The ¹I terms of g⁴ with Coulomb repulsion on a sphere: a test of Hund's first rule by pair counting

Four electrons occupy the 18 states of one l = 4 shell, without spin–orbit coupling. With n_λ the number of pairs of orbital angular momentum λ,
H = 100 n₀ + 17 n₁ + 20 n₂ − 7 n₃ − n₄ − 17 n₅ − 6 n₆ − 18 n₇ + 20 n₈,
scaled and rounded from Coulomb repulsion on a sphere's surface, less its monopole part. Bound E, the lowest of the six ¹I terms, and compare it with the term that Hund's rules pick.

Bounds are rounded outwards (lower ones down, upper ones up), and the distance to Hund's term up. Gaps and percentages come from the printed numbers.

Hund's term ⁵N occurs once and contains the determinant with m = 4, 3, 2, 1 up. That has n₃ = 50/99, n₅ ≈ 1.68 and n₇ ≈ 3.81, so, from the unrounded numbers, E(⁵N) ≈ −100.76.

Minimizing ⟨H⟩ over mean n_λ ≥ 0, under conditions that every state obeys, bounds E from below. Of the 6 pairs, spin 0 makes Y = n₁ + n₃ + n₅ + n₇ = S(S + 1)/2 + 3·4·2/8 = 3 triplets. L = 6 fixes X = 2 n₁ + 6 n₂ + 12 n₃ + 20 n₄ + 30 n₅ + 42 n₆ + 56 n₇ + 72 n₈ at 42 + 4·2·20 = 202. So E ≥ −65.9, at n₄ = 7/11, n₅ = 3 and n₆ = 26/11. The squares of the charge and spin multipoles of rank k ≤ 8 can't be negative: G_k = 4 + 2 Σ R_k n_λ ≥ 0 and G′_k = 12 + 2 (Σ_(λ odd) − 3 Σ_(λ even)) R_k n_λ ≥ 0, with the 6j symbol R_k = 9(−1)^λ{4 4 λ; 4 4 k}. With v particles unpaired (the seniority), the quasi-spin Casimir gives n₀ = (4 − v)(16 − v)/36. The levels divide into 1 with v = 2 and 5 with v = 4, so n₀ ≤ 7/9.

Each step imposes the violated condition that raises the bound most. Bounds come from the unrounded minima.
1. G₂ = 4 + (1540 n₀ + 1309 n₁ + 883 n₂ + 334 n₃ − 230 n₄ − 665 n₅ − 791 n₆ − 392 n₇ + 784 n₈)/770 is −1.21 there. Imposing G₂ ≥ 0 gives E ≥ −61.0, at n₄ ≈ 1.81, n₅ ≈ 2.01, n₆ ≈ 1.19 and n₇ ≈ 0.995.
Now all 16 hold. The linear program's multipliers give a certificate, in which no term after the first is negative in this sector. Using Σ n_λ = 6,
H = −34855/572 + (1168/13) n₀ + (3007/143) n₁ + (1981/143) n₂ + (40/13) n₃ + (226/11) n₈ + (105/26) G₂ − (1828/143) (Y − 3) − (107/1144) (X − 202) ≥ −34855/572.

The best ¹I vector in 53 determinants, with n_λ ≈ 0.0006, 0.29, 0.08, 0.85, 0.71, 0.82, 2.17, 1.04, 0.04, gives E ≤ −44.7. Its excess of 16.3 over −61.0 comes from the certificate's terms (multiplier times value in the unrounded state), led by (3007/143)·0.292 for n₁ (38%), (105/26)·1.33 for G₂ (33%), (40/13)·0.850 for n₃ (16%), (1981/143)·0.0841 for n₂ (7%) and (226/11)·0.0390 for n₈ (5%). The other 1% is rounding and smaller terms. The linear program (2 ms) leaves a gap of 29% of 56.1, that vector's distance to ⁵N. For O cubic in the fermion operators, O†O + OO† ≥ 0 has no three-body part. These T1 and T2 conditions (0.1 s) raise the bound to −55.6 (gap 19%).
So 45.1 ≤ E − E(⁵N) ≤ 56.1, with the lower bound from the run with T1 and T2, whose own certificate isn't printed. The ¹I terms obey Hund's first rule, as the sum rules already show.

Lower and upper bounds on the lowest term of each of these types, measured from ⁵N:
term | how many | linear program | + T1, T2 | at most
¹D | 5 | 43.1 | 49.9 | 57.4
¹F | 2 | 42.5 | 49.1 | 60.2
¹G | 6 | 41.8 | 48.0 | 63.1
¹H | 3 | 40.8 | 46.7 | 59.6
¹I | 6 | 39.7 | 45.1 | 56.1
¹K | 3 | 38.4 | 43.3 | 76.7
¹L | 5 | 36.9 | 41.2 | 48.2
¹M | 2 | 35.2 | 38.8 | 60.6
¹N | 3 | 33.4 | 38.5 | 60.3